Quantum Max Cut on a graph with 6 vertices and 10 edges, with weights

On 6 qubits, hᵢⱼ = (1 − SWAPᵢⱼ)/2 projects on a singlet. Bound the top eigenvalue λ of Σ w hᵢⱼ over the 10 edges:
w = 3 on 5–6
w = 2 on 1–2, 1–3, 4–5, 4–6
w = 1 on 2–3, 2–4, 2–5, 3–4, 3–6

Bounds are rounded outwards (lower ones down, upper ones up). Percentages come from the printed bounds, and the share of λ that the matching achieves is rounded down.

Any state's score bounds λ from below. A maximum cut, {1,4,6} | {2,3,5}, misses 2–3, 2–5, 4–6, and scores 12/2 as a product state. Singlets on the matching 1–3, 2–4, 5–6 leave 1/4 on the other edges, and score 6 + 10/4 = 8.5.

From above, a star of d edges has Σh ≤ (d+1)/2, so the positive parts of 2⟨h⟩ − 1 form a fractional matching. Its dual, yᵢ + yⱼ ≥ w with y = 3/2 on {1,5,6} and 1/2 on {2,3,4}, gives λ ≤ (16 + 6)/2 = 11.

Squares of Hermitian operators are nonnegative, and expand by h² = h and {hᵢⱼ, hᵢₖ} = (hᵢⱼ + hᵢₖ − hⱼₖ)/2. Images are under (2 3)(5 6).
  (8 − 4(h₁₂ + h₂₅) − 5h₂₄)² = 64 − 30(h₁₂ + h₂₅) − 35h₂₄ − 10(h₁₄ + h₄₅) − 8h₁₅, weight 6, 2 images
  (9 − 3(h₂₅ + h₄₅) − 7h₅₆)² = 81 − 30(h₂₅ + h₄₅) − 56h₅₆ − 4.5h₂₄ − 10.5(h₂₆ + h₄₆), weight 4, 2 images
  (3 − 2(h₁₂ + h₁₃ + h₂₃))² = 9 − 6(h₁₂ + h₁₃ + h₂₃), weight 70
  (3 − 2(h₂₃ + h₂₄ + h₃₄))² = 9 − 6(h₂₃ + h₂₄ + h₃₄), weight 12
  (3 − 2(h₄₅ + h₄₆ + h₅₆))² = 9 − 6(h₄₅ + h₄₆ + h₅₆), weight 63
The weighted sum is ≥ 0, with constant 2×6×64 + 2×4×81 + 70×9 + 12×9 + 63×9 = 2721. Dropping non-edges, each coefficient of −h should reach 300w:
  1–2, 1–3: 6×30 + 70×6 = 600
  2–3: 70×6 + 12×6 = 492
  2–4, 3–4: 6×35 + 4×4.5 + 12×6 = 300
  2–5, 3–6: 6×30 + 4×30 = 300
  4–5, 4–6: 6×10 + 4×30 + 4×10.5 + 63×6 = 600
  5–6: 2×4×56 + 63×6 = 826, short by 74
Since h ≤ 1, λ ≤ (2721 + 74)/300 < 9.3167.

Diagonalization certifies 9.08113 ≤ λ ≤ 9.08114. Measured from the lower end, the stars are 21% off and these squares 2.6%. At level k of a hierarchy, a semidefinite program finds the best sum of squares of degree-k polynomials in Paulis or swaps:
  Pauli level 1 (9 moments): λ ≤ 10.7046, 18% off
  swap level 1 (34 moments): λ ≤ 9.08114, <0.001% off
  Pauli level 2 (34 moments): λ ≤ 9.08114, <0.001% off
  swap level 2 (43 moments, 0.1 s): λ ≤ 9.08114, <0.001% off

Total spin 3 scores 0. For each lower total spin S, the top eigenvalue, and its bound from swap level 1 with ⟨hS²⟩ = S(S+1)⟨h⟩ imposed:
  S = 2, irrep [5,1], dimension 6 − 1 = 5: x/2 ≈ 4.651, where x² − 15x + 53 = 0; bound 4.652
  S = 1, irrep [4,2], dimension 15 − 6 = 9: x/2 ≈ 7.858, where x⁴ − 45x³ + 734x² − 5103x + 12579 = 0; bound 7.861
  S = 0, irrep [3,3], dimension 20 − 15 = 5: x/2 ≈ 9.081, where x² − 30x + 215 = 0; bound 9.082
Only S = 0 has a bound reaching λ.

By the printed squares alone, the matching achieves 8.5/9.3167 ≥ 91.2% of λ.